Lower bounds from smaller clusters, for a biexciton with hole masses 3 and 1 and electron masses 5 and 1

Four point charges move in continuous three-dimensional space, with H = Σ pᵢ²/2mᵢ + Σᵢ<ⱼ qᵢqⱼ/rᵢⱼ and ħ = 1. Particles 1 to 4 have charges −1, +1, +1, −1 and masses 5, 3, 1, 1. E is the bottom of the spectrum, at zero total momentum. Labels such as 12 name groups of particles. Bound E by splitting H.

Bounds are rounded outwards (lower ones down, upper ones up). Gaps, and percentages of them, come from the printed numbers.

If H is split into pieces, E is at least the sum of their ground energies. An attraction −g/r with kinetic energy νk²/2, where the momentum k is conjugate to the separation, has the ground energy −g²/(2ν). An isolated pair has ν = 1/mᵢ + 1/mⱼ:
attracting pairs | g | ν | energy alone
12 | 1 | 8/15 | −0.9375
13 | 1 | 1.2 | −5/12
24 | 1 | 4/3 | −0.375
34 | 1 | 2 | −0.25

Drop the repulsions (14, 23) and divide each particle's kinetic energy equally among its attractions. Rounded down, the pairs get ν₁₂ = 4/15; ν₁₃ = 0.6; ν₂₄ = 2/3; ν₃₄ = 1, so E ≥ −½[1/(4/15) + 1/0.6 + 1/(2/3) + 1/1] ≥ −3.9584. Better, particle 1 gives all to 12; 2 gives all to 12; 3 gives 0.67 to 13 and 0.33 to 34; 4 gives 0.67 to 24 and 0.33 to 34. Then ν₁₂ = 8/15; ν₁₃ = ν₂₄ = 0.67; ν₃₄ = 0.66, and E ≥ −½[1/(8/15) + 2 × 1/0.67 + 1/0.66] ≥ −3.1877.

At zero total momentum p₁ can be eliminated, and any combination Σcₙpₙ with cⱼ − cᵢ = 1 (and c₁ = 0) is conjugate to the separation of i and j. A semidefinite program picks
k₁₂ = p₂ + 0.31p₃ + 0.52p₄, ν₁₂ = 0.501
k₁₃ = 0.1p₂ + p₃ + 0.29p₄, ν₁₃ = 0.883
k₂₄ = −0.14p₂ + 0.17p₃ + 0.86p₄, ν₂₄ = 0.921
k₃₄ = 0.04p₂ − 0.47p₃ + 0.53p₄, ν₃₄ = 1.091
To three decimals, Σνk² is 0.53p₂² + 1.199p₃² + 1.197p₄² + 0.402p₂·p₃ + 0.397p₂·p₄ + 0.399p₃·p₄, and twice the kinetic energy is 0.533p₂² + 1.2p₃² + 1.2p₄² + 0.4p₂·p₃ + 0.4p₂·p₄ + 0.4p₃·p₄. Unrounded, the latter minus the former is positive semidefinite. So E ≥ −½[1/0.501 + 1/0.883 + 1/0.921 + 1/1.091] ≥ −2.5655.

A triple can also keep part of a repulsion. Each takes a positive part of the kinetic form, which fixes its three ν (rounded here, with their shares of the isolated values; the rest of each is spent in triples that lack that pair). Its energy is at least inf (hφ)/φ for its Hamiltonian h and any φ > 0 (Barta). Here log φ is a polynomial of 255 terms in compactified distances, and Bernstein expansions verify the infimum. With optimized shares:
123: potential −0.51/r₁₂ − 0.79/r₁₃ + 0.74/r₂₃, with ν₁₂ = 0.2697 (51%), ν₁₃ = 0.6348 (53%), ν₂₃ = 0.3272 (25%). Its pair 13 alone would have −0.4916, and the triple is above −0.49604.
124: potential −0.49/r₁₂ − 0.78/r₂₄ + 0.77/r₁₄, with ν₁₂ = 0.2627 (49%), ν₂₄ = 0.6614 (50%), ν₁₄ = 0.1793 (15%). Its pair 24 alone would have −0.4599, and the triple is above −0.46381.
134: potential −0.21/r₁₃ − 0.5/r₃₄ + 0.23/r₁₄, with ν₁₃ = 0.4236 (35%), ν₃₄ = 0.9332 (47%), ν₁₄ = 0.1420 (12%). Its pair 34 alone would have −0.1339, and the triple is above −0.13611.
234: potential −0.22/r₂₄ − 0.5/r₃₄ + 0.26/r₂₃, with ν₂₄ = 0.4446 (33%), ν₃₄ = 0.9617 (48%), ν₂₃ = 0.1044 (7.8%). Its pair 34 alone would have −0.1300, and the triple is above −0.13126.
So E ≥ −0.49604 − 0.46381 − 0.13611 − 0.13126 ≥ −1.2273.

Alternatively, keep all six forces. At each distance R of its nuclei, a hydrogen molecule's electrons lie above the clamped curve W(R), which includes 1/R and is bounded below separately. Let −ε(s) be the resulting lower bound on the nuclear motion sk²/2 + W, so that ε(0) = 1.1746. Reversing all charges, let 2 and 3 play the molecule's electrons, with an inverse mass of at least a = 0.3333, and keep only the relative motion of 1 and 4, whose inverse masses, rounded down, add up to ν = 1.2. Scaling gives s = ν/a ≥ 3.6, and E ≥ −ε/a = −1.0118/0.3333 ≥ −3.0358. Better, give a share θ of the whole potential to this molecule, with a = 0.3333, and the rest to a second, of opposite charges, in which 1 and 4 play the electrons, with inverse mass b = 0.2. What is left lets the nuclei vibrate with s = (1.2 − 2b)/a ≥ 2.4 and (1.3333 − 2a)/b ≥ 3.3. So E ≥ −1.0118θ²/a − 1.0118(1 − θ)²/b, whose maximum, near θ = 0.625, is at least −1.8973. The value ε = 1.0118 isn't set by the well, but is all that is proved about W beyond R = 170.

From above, the separately calculated fragments 12 + 34 give E ≤ −1.1875, which 200 correlated Gaussians don't improve. Relative to that energy:
pieces | E ≥ | gap | seconds
pairs, equal shares | −3.9584 | 233% | –
pairs, tuned shares | −3.1877 | 168% | –
pairs, mixed momenta | −2.5655 | 116% | 0.03
triples | −1.2273 | 3.4% | 100
one hydrogen molecule | −3.0358 | 156% | –
two hydrogen molecules | −1.8973 | 60% | –
Thus −1.2273 ≤ E ≤ −1.1875, from the row for triples. Triples close 97% of the gap that pairs leave.

The rest is uncertified. The triples' own trial energies add up to −1.2168, so up to about 26% of their gap comes from bounding them, and the rest from the splitting. With the repulsions dropped, the best triples would give about −2.50. The last column is the loss, relative to |E|, of the best splitting without that triple and its copies.
triple | loss without it
123 | 24%
124 | 24%
134 | 5.9%
234 | 6.5%